Lower bounds from smaller clusters, for p K⁺ d̄ μ⁻

Four point charges move in continuous three-dimensional space, with H = Σ pᵢ²/2mᵢ + Σᵢ<ⱼ qᵢqⱼ/rᵢⱼ and ħ = 1. Particles 1 to 4 are d̄, p, K⁺, μ⁻, with charges −1, +1, +1, −1 and masses 17.75, 8.88, 4.672, 1 in muon masses, so that energies are in muonic hartree. Only Coulomb forces act, and nothing decays. E is the bottom of the spectrum, at zero total momentum. Labels such as 12 name groups of particles. Bound E by splitting H.

Bounds are rounded outwards (lower ones down, upper ones up), with the hydrogen molecules' inverse masses and each ν in the sums over pairs rounded down. Gaps, and percentages of them, come from the printed numbers.

If H is split into pieces, E is at least the sum of their ground energies. An attraction −g/r with kinetic energy νk²/2, where the momentum k is conjugate to the separation, has the ground energy −g²/(2ν). An isolated pair has ν = 1/mᵢ + 1/mⱼ:
attracting pairs | g | ν | energy alone
12 | 1 | 1/17.75 + 1/8.88 | −2.959
13 | 1 | 1/17.75 + 1/4.672 | −1.849
24 | 1 | 1/8.88 + 1 | −0.4494
34 | 1 | 1/4.672 + 1 | −0.4118

Drop the repulsions (14, 23) and divide each particle's kinetic energy equally among its attractions. Rounded down, the pairs get ν₁₂ = 0.08447; ν₁₃ = 0.1351; ν₂₄ = 0.5563; ν₃₄ = 0.6070, so E ≥ −½[1/0.08447 + 1/0.1351 + 1/0.5563 + 1/0.6070] ≥ −11.343. Better, particle 1 gives all to 12; 2 gives all to 12; 3 gives all to 13; 4 gives 0.5 to 24 and 0.5 to 34. Then ν₁₂ = 0.1689; ν₁₃ = 0.2140; ν₂₄ = ν₃₄ = 0.5, and E ≥ −½[1/0.1689 + 1/0.2140 + 2 × 1/0.5] ≥ −7.297.

At zero total momentum p₁ can be eliminated, and any combination Σcₙpₙ with cⱼ − cᵢ = 1 (and c₁ = 0) is conjugate to the separation of i and j. A semidefinite program picks
k₁₂ = p₂ + 0.214p₃ + 0.408p₄, ν₁₂ = 0.1652
k₁₃ = 0.091p₂ + p₃ + 0.322p₄, ν₁₃ = 0.252
k₂₄ = −0.047p₂ + 0.043p₃ + 0.953p₄, ν₂₄ = 0.587
k₃₄ = 0.015p₂ − 0.119p₃ + 0.881p₄, ν₃₄ = 0.602
To three decimals, Σνk² is 0.169p₂² + 0.269p₃² + 1.054p₄² + 0.112p₂·p₃ + 0.113p₂·p₄ + 0.113p₃·p₄, and twice the kinetic energy is 0.169p₂² + 0.27p₃² + 1.056p₄² + 0.113p₂·p₃ + 0.113p₂·p₄ + 0.113p₃·p₄. Unrounded, the latter minus the former is positive semidefinite. So E ≥ −½[1/0.1652 + 1/0.252 + 1/0.587 + 1/0.602] ≥ −6.694.

A triple can also keep part of a repulsion. Each takes a positive part of the kinetic form, which fixes its three ν (rounded here, with their shares of the isolated values; the rest of each is spent in triples that lack that pair). Its energy is at least inf (hφ)/φ for its Hamiltonian h and any φ > 0 (Barta). Here log φ is a polynomial of 255 terms in compactified distances, and Bernstein expansions verify the infimum. With optimized shares:
123: potential −0.65/r₁₂ − 0.88/r₁₃ + 0.87/r₂₃, with ν₁₂ = 0.1086 (64%), ν₁₃ = 0.1990 (74%), ν₂₃ = 0.1581 (48%). Its pair 12 alone would have −1.945, and the triple is above −1.9644.
124: potential −0.35/r₁₂ − 0.83/r₂₄ + 0.8/r₁₄, with ν₁₂ = 0.06014 (36%), ν₂₄ = 0.33602 (30%), ν₁₄ = 0.13572 (13%). Its pair 24 alone would have −1.025, and the triple is above −1.0339.
134: potential −0.12/r₁₃ − 0.51/r₃₄ + 0.2/r₁₄, with ν₁₃ = 0.06091 (23%), ν₃₄ = 0.51263 (42%), ν₁₄ = 0.28156 (27%). Its pair 34 alone would have −0.2537, and the triple is above −0.2558.
234: potential −0.17/r₂₄ − 0.49/r₃₄ + 0.13/r₂₃, with ν₂₄ = 0.4569 (41%), ν₃₄ = 0.5737 (47%), ν₂₃ = 0.0066 (2.0%). Its pair 34 alone would have −0.2093, and the triple is above −0.2320.
So E ≥ −1.9644 − 1.0339 − 0.2558 − 0.2320 ≥ −3.487.

Alternatively, keep all six forces. At each distance R of its nuclei, a hydrogen molecule's electrons lie above the clamped curve W(R), which includes 1/R and is bounded below separately. Let −ε(s) be the resulting lower bound on the nuclear motion sk²/2 + W, so that ε(0) = 1.1746. Reversing all charges, let 2 and 3 play the molecule's electrons, with an inverse mass of at least a = 0.1126, and keep only the relative motion of 1 and 4, whose inverse masses, rounded down, add up to ν = 1.05633. Scaling gives s = ν/a ≥ 9.3, and E ≥ −ε/a = −1.0118/0.1126 ≥ −8.986. Better, give a share θ of the whole potential to this molecule, with a = 0.1126, and the rest to a second, of opposite charges, in which 1 and 4 play the electrons, with inverse mass b = 0.05633. What is left lets the nuclei vibrate with s = (1.05633 − 2b)/a ≥ 8.3 and (0.3266 − 2a)/b ≥ 1.8. So E ≥ −1.0118θ²/a − 1.0118(1 − θ)²/b, whose maximum, near θ = 0.667, is at least −5.990. The value ε = 1.0118 isn't set by the well, but is all that is proved about W beyond R = 170.

From above, the separately calculated fragments 12 + 34 give E ≤ −3.371, which 200 correlated Gaussians don't improve. Relative to that energy:
pieces | E ≥ | gap | seconds
pairs, equal shares | −11.343 | 236% | –
pairs, tuned shares | −7.297 | 116% | –
pairs, mixed momenta | −6.694 | 99% | 0.03
triples | −3.487 | 3.4% | 100
one hydrogen molecule | −8.986 | 167% | –
two hydrogen molecules | −5.990 | 78% | –
Thus −3.487 ≤ E ≤ −3.371, from the row for triples. Triples close 97% of the gap that pairs leave.

The rest is uncertified. The triples' own trial energies add up to −3.454, so up to about 28% of their gap comes from bounding them, and the rest from the splitting. With the repulsions dropped, the best triples would give about −6.60. The last column is the loss, relative to |E|, of the best splitting without that triple and its copies.
triple | loss without it
123 | 47%
124 | 14%
134 | 2.2%
234 | 2.2%